Ground-state bootstrap of three planar rotors with dipole-like coupling

The angles φⱼ have period 2π, and nⱼ = −i ∂/∂φⱼ has no cut-off. H = n₁² + n₂² + 0.5n₃² + V, with
  V = −0.75 cos(φ₁ + φ₃) − 0.25 cos(φ₁ − φ₃) − 0.75 cos(φ₂ + φ₃) − 0.25 cos(φ₂ − φ₃).
Bound the ground energy E₀ on both sides.

Bounds are rounded outwards (lower ones down, upper ones up). Gaps and growth factors come from the printed numbers.

The ground state is invariant under (φ₁, φ₂, φ₃) → (−φ₁, −φ₂, −φ₃), (φ₁, φ₂, φ₃) → (φ₁ + π, φ₂ + π, φ₃ + π) and (φ₁, φ₂) → (φ₂, φ₁). For an angle θ, write i[H, θ] = 2κm with [θ, m] = i, and V′ = i[m, V]. The stationarity of m sin tθ is the recursion 2κt⟨m cos tθ m⟩ = ⟨V′ sin tθ⟩ − ½κt³⟨cos tθ⟩. For instance, at t = 1:
  θ = φ₁ + φ₃: κ = 1.5, m = (2n₁ + n₃)/3, V′ = (9 sin(φ₁ + φ₃) + sin(φ₁ − φ₃) + 3 sin(φ₂ + φ₃) − sin(φ₂ − φ₃))/12
    ⟨m cos θ m⟩ = (9 − ⟨cos 2φ₁⟩ + ⟨cos(φ₁ + φ₂)⟩ − 18⟨cos(φ₁ + φ₃)⟩ + 3⟨cos(φ₁ − φ₂)⟩ + ⟨cos 2φ₃⟩ − 9⟨cos(2φ₁ + 2φ₃)⟩ − 3⟨cos(φ₁ + φ₂ + 2φ₃)⟩ − ⟨cos(φ₁ − φ₂ + 2φ₃)⟩)/72
  θ = φ₁ − φ₃: κ = 1.5, m = (2n₁ − n₃)/3, V′ = (3 sin(φ₁ + φ₃) + 3 sin(φ₁ − φ₃) − 3 sin(φ₂ + φ₃) + sin(φ₂ − φ₃))/12
    ⟨m cos θ m⟩ = (3 − 3⟨cos 2φ₁⟩ + 3⟨cos(φ₁ + φ₂)⟩ − 18⟨cos(φ₁ − φ₃)⟩ + ⟨cos(φ₁ − φ₂)⟩ + 3⟨cos 2φ₃⟩ − 3⟨cos(2φ₁ − 2φ₃)⟩ − ⟨cos(φ₁ + φ₂ − 2φ₃)⟩ − 3⟨cos(φ₁ − φ₂ − 2φ₃)⟩)/72

For a real periodic F, H is the local energy ε = (H exp F)/exp F plus a positive form in the operators ∂ⱼ − ∂ⱼF. Take
  F = 0.34 cos(φ₁ + φ₃) + 0.15 cos(φ₁ − φ₃) + 0.34 cos(φ₂ + φ₃) + 0.15 cos(φ₂ − φ₃)
  ∂₁F = −0.34 sin(φ₁ + φ₃) − 0.15 sin(φ₁ − φ₃)
  ∂₂F = −0.34 sin(φ₂ + φ₃) − 0.15 sin(φ₂ − φ₃)
  ∂₃F = −0.34 sin(φ₁ + φ₃) + 0.15 sin(φ₁ − φ₃) − 0.34 sin(φ₂ + φ₃) + 0.15 sin(φ₂ − φ₃)
  ε = −0.20715 + 0.0255 cos 2φ₁ − 0.051 cos(φ₁ + φ₂) − 0.24 cos(φ₁ + φ₃) − 0.025 cos(φ₁ − φ₃) − 0.06905 cos(φ₁ − φ₂) + 0.0255 cos 2φ₂ − 0.24 cos(φ₂ + φ₃) − 0.025 cos(φ₂ − φ₃) − 0.051 cos 2φ₃ + 0.0867 cos(2φ₁ + 2φ₃) + 0.016875 cos(2φ₁ − 2φ₃) + 0.0578 cos(φ₁ + φ₂ + 2φ₃) + 0.01125 cos(φ₁ + φ₂ − 2φ₃) + 0.0255 cos(φ₁ − φ₂ + 2φ₃) + 0.0255 cos(φ₁ − φ₂ − 2φ₃) + 0.0867 cos(2φ₂ + 2φ₃) + 0.016875 cos(2φ₂ − 2φ₃)
A sum of squares proves ε ≥ −0.69, so E₀ ≥ −0.69.

At level L, an operator O combines products of up to L of V's exponentials, and of up to L − 1 with one nⱼ. Every state has ⟨O†O⟩ ≥ 0, and the ground state is stationary and has ⟨O†[H, O]⟩ ≥ 0 too. The least and greatest ⟨H⟩ that they allow bound E₀, by exactly checked semidefinite duals. The gap is from the lower bound to the best trial energy, relative to the energy gained from V, −E₀ ≈ 0.403.

L | operators | lower, from ⟨O†O⟩ alone | lower | upper | gap | seconds
1 | 12 | −0.640 | −0.496 | none | 0.23 | 0.1
2 | 62 | −0.421 | −0.4051 | 0.409 | 0.0052 | 2

Trial states give E₀ ≤ −0.253 (a product state) and E₀ ≤ −0.4030 (all |nⱼ| ≤ 9). The bootstrap's upper bound can't pass about −0.20, the ground energy with n shifted by (0.5, 0.5, 0.5), whose commutators are the same. With constraints left out at level 2:

restriction | lower | distance from the best trial energy grows by
only multiples of one term's angle | −0.4130 | ×4.8
⟨O†[H, O]⟩ ≥ 0 only at level 1, stationarity kept | −0.418 | ×7.1
no product of two exponentials | −0.430 | ×13
no new operator uses φ₁ + φ₃ or φ₂ + φ₃ | −0.473 | ×33
no new operator uses φ₁ − φ₃ or φ₂ − φ₃ | −0.430 | ×13

The constraints bound other means too. The last two columns are uncertified.

mean of | certified at level 2, with ⟨H⟩ ≤ the trial energy | an optimum of ⟨O†O⟩ ≥ 0 at level 1 | product state
cos(φ₁ − φ₃) | [0.214, 0.258] | 0.42 | 0.41
cos(φ₁ + φ₃) | [0.430, 0.467] | 0.54 | 0.41
n₁² | [0.119, 0.143] | 0.13 | 0.17
n₁n₂ | [−0.0095, −0.0022] | −0.0072 | 0 within 10⁻⁴
n₃² | [0.230, 0.272] | 0.24 | 0.44